Positive operators on three qubits: is AB + BA ≥ 0?

X, Y, Z are Pauli matrices, and a string is a product of them. Show that A and B are nonnegative, and decide whether AB + BA ≥ 0, as it would be for numbers.
  (a) A = 6 + 3Z₁X₂ − 4Z₂ − X₂X₃; B = 8 − Y₁Y₂ + 4X₂X₃ − 4Z₃
  (b) A = 7 − 4Z₁X₂ + 2Z₂ + 2X₂X₃; B = 6 + Y₁Y₂ + X₂X₃ − 4Z₃
  (c) A = 6 + 3Z₁X₂ + 3Z₂ − X₂X₃; B = 7 − 3Y₁Y₂ − 2X₂X₃ − 3Z₃
  (d) A = 6 + Z₁X₂ − 4Z₂ − 3X₂X₃; B = 6 − 4Y₁Y₂ + X₂X₃ + Z₃

Bounds are rounded outwards (lower ones down, upper ones up).

(a) A sum Σ aP of mutually anticommuting strings squares to Σ a², so it is at least −√(Σ a²). Splitting the terms into such groups,
  3Z₁X₂ − 4Z₂ ≥ −√(9 + 16) = −5
  −X₂X₃ ≥ −1
and A ≥ 0. Likewise
  4X₂X₃ − 4Z₃ ≥ −√(16 + 16) = −4√2
  −Y₁Y₂ ≥ −1
and B ≥ 7 − 4√2 ≥ 1.34. If A and B commuted, that would settle it. But AB − BA = −8iY₁X₂ − 32iY₂X₃ + 2iY₁Z₂X₃ − 8iX₂Y₃.

Anticommuting pairs drop out of the symmetric product: AB + BA = 88 − 6X₁Z₂ + 24Z₁X₃ − 24Z₁X₂Z₃ + 48Z₁X₂ + 32Z₂Z₃ − 64Z₂ + 32X₂X₃ − 12Y₁Y₂ − 48Z₃. The question is whether M = AB + BA = 88 + 2H is nonnegative, where H = −3X₁Z₂ + 12Z₁X₃ − 12Z₁X₂Z₃ + 24Z₁X₂ + 16Z₂Z₃ − 32Z₂ + 16X₂X₃ − 6Y₁Y₂ − 24Z₃.

Take the state (unnormalized, with Z = 1 on ↑):
  2|↑↑↑⟩ − |↑↑↓⟩ + 2|↓↑↑⟩ + |↓↑↓⟩ on sites 1, 2 and 3, with ⟨Z₂⟩ = 1, ⟨Z₃⟩ = ⟨X₁Z₂⟩ = ⟨Z₂Z₃⟩ = 3/5, ⟨Y₁Y₂⟩ = ⟨Z₁X₂⟩ = ⟨X₂X₃⟩ = ⟨Z₁X₂Z₃⟩ = 0, ⟨Z₁X₃⟩ = −4/5
This gives ⟨H⟩ = −3·(3/5) + 12·(−4/5) + 16·(3/5) − 32 − 24·(3/5) = −241/5 = −48.2. Then ⟨M⟩ = 88 + 2·(−48.2) = −8.4, so the inequality is false. M's least eigenvalue (uncertified) is about −8.866.

(b) Grouping the terms,
  −4Z₁X₂ + 2Z₂ ≥ −√(16 + 4) = −2√5
  2X₂X₃ ≥ −2
and A ≥ 5 − 2√5 ≥ 0.52. Likewise
  X₂X₃ − 4Z₃ ≥ −√(1 + 16) = −√17
  Y₁Y₂ ≥ −1
and B ≥ 5 − √17 ≥ 0.87. But AB − BA = −4iY₁X₂ + 4iY₂X₃ + 4iY₁Z₂X₃ + 16iX₂Y₃.

Now AB + BA = 88 − 8X₁Z₂ − 8Z₁X₃ + 32Z₁X₂Z₃ − 48Z₁X₂ − 16Z₂Z₃ + 24Z₂ + 38X₂X₃ + 14Y₁Y₂ − 56Z₃. The question is whether M = AB + BA = 88 + 2H is nonnegative, where H = −4X₁Z₂ − 4Z₁X₃ + 16Z₁X₂Z₃ − 24Z₁X₂ − 8Z₂Z₃ + 12Z₂ + 19X₂X₃ + 7Y₁Y₂ − 28Z₃.

Take the state:
  5|↑↑↑⟩ − 2|↑↑↓⟩ + 6|↑↓↑⟩ − 3|↑↓↓⟩ − 5|↓↑↑⟩ − 2|↓↑↓⟩ + 6|↓↓↑⟩ + 3|↓↓↓⟩ on sites 1, 2 and 3, with ⟨Z₂⟩ = −8/37, ⟨Z₃⟩ = ⟨Z₁X₂Z₃⟩ = 24/37, ⟨X₁Z₂⟩ = ⟨Y₁Y₂⟩ = −24/37, ⟨Z₁X₂⟩ = 36/37, ⟨Z₁X₃⟩ = −28/37, ⟨X₂X₃⟩ = −27/37, ⟨Z₂Z₃⟩ = −3/37
This gives ⟨H⟩ = −4·(−24/37) − 4·(−28/37) + 16·(24/37) − 24·(36/37) − 8·(−3/37) + 12·(−8/37) + 19·(−27/37) + 7·(−24/37) − 28·(24/37) = −1697/37 ≤ −45.8648. Then ⟨M⟩ = 88 + 2·(−1697/37) = −138/37 ≤ −3.7297, so the inequality is false. M's least eigenvalue is about −3.866.

(c) Grouping the terms,
  3Z₁X₂ + 3Z₂ ≥ −√(9 + 9) = −3√2
  −X₂X₃ ≥ −1
and A ≥ 5 − 3√2 ≥ 0.75. Likewise
  −2X₂X₃ − 3Z₃ ≥ −√(4 + 9) = −√13
  −3Y₁Y₂ ≥ −3
and B ≥ 4 − √13 ≥ 0.39. But AB − BA = 18iY₁X₂ − 12iY₂X₃ + 6iY₁Z₂X₃ − 6iX₂Y₃.

Now AB + BA = 88 − 18X₁Z₂ − 12Z₁X₃ − 18Z₁X₂Z₃ + 42Z₁X₂ − 18Z₂Z₃ + 42Z₂ − 38X₂X₃ − 36Y₁Y₂ − 36Z₃. The question is whether M = AB + BA = 88 + 2H is nonnegative, where H = −9X₁Z₂ − 6Z₁X₃ − 9Z₁X₂Z₃ + 21Z₁X₂ − 9Z₂Z₃ + 21Z₂ − 19X₂X₃ − 18Y₁Y₂ − 18Z₃.

Take the state:
  3|↑↑↑⟩ − |↑↑↓⟩ − 4|↑↓↑⟩ + 2|↑↓↓⟩ − 3|↓↑↑⟩ − |↓↑↓⟩ − 4|↓↓↑⟩ − 2|↓↓↓⟩ on sites 1, 2 and 3, with ⟨Z₂⟩ = −1/3, ⟨Z₃⟩ = ⟨Y₁Y₂⟩ = ⟨X₂X₃⟩ = 2/3, ⟨X₁Z₂⟩ = ⟨Z₁X₂Z₃⟩ = −2/3, ⟨Z₁X₂⟩ = −14/15, ⟨Z₁X₃⟩ = −11/15, ⟨Z₂Z₃⟩ = −2/15
This gives ⟨H⟩ = −9·(−2/3) − 6·(−11/15) − 9·(−2/3) + 21·(−14/15) − 9·(−2/15) + 21·(−1/3) − 19·(2/3) − 18·(2/3) − 18·(2/3) = −137/3 ≤ −45.6666. Then ⟨M⟩ = 88 + 2·(−137/3) = −10/3 ≤ −3.3333, so the inequality is false. M's least eigenvalue is about −3.416.

(d) Grouping the terms,
  −4Z₂ − 3X₂X₃ ≥ −√(16 + 9) = −5
  Z₁X₂ ≥ −1
and A ≥ 0. Likewise
  −4Y₁Y₂ + X₂X₃ ≥ −√(16 + 1) = −√17
  Z₃ ≥ −1
and B ≥ 5 − √17 ≥ 0.87. But AB − BA = −32iY₁X₂ − 8iY₂X₃ + 24iY₁Z₂X₃ + 6iX₂Y₃.

Now AB + BA = 66 − 8X₁Z₂ + 2Z₁X₃ + 2Z₁X₂Z₃ + 12Z₁X₂ − 8Z₂Z₃ − 48Z₂ − 24X₂X₃ − 48Y₁Y₂ + 12Z₃. The question is whether M = AB + BA = 66 + 2H is nonnegative, where H = −4X₁Z₂ + Z₁X₃ + Z₁X₂Z₃ + 6Z₁X₂ − 4Z₂Z₃ − 24Z₂ − 12X₂X₃ − 24Y₁Y₂ + 6Z₃.

Take the state:
  3|↑↑↑⟩ − 6|↑↑↓⟩ + 4|↑↓↓⟩ + 3|↓↑↑⟩ + 6|↓↑↓⟩ + 4|↓↓↓⟩ on sites 1, 2 and 3, with ⟨Z₂⟩ = 29/61, ⟨Z₃⟩ = ⟨X₁Z₂⟩ = −43/61, ⟨Y₁Y₂⟩ = ⟨Z₁X₂Z₃⟩ = 48/61, ⟨Z₁X₂⟩ = −48/61, ⟨Z₁X₃⟩ = −36/61, ⟨X₂X₃⟩ = 24/61, ⟨Z₂Z₃⟩ = −11/61
This gives ⟨H⟩ = −4·(−43/61) − 36/61 + 48/61 + 6·(−48/61) − 4·(−11/61) − 24·(29/61) − 12·(24/61) − 24·(48/61) + 6·(−43/61) = −2454/61 ≤ −40.2295. Then ⟨M⟩ = 66 + 2·(−2454/61) = −882/61 ≤ −14.4590, so the inequality is false. M's least eigenvalue is about −15.067.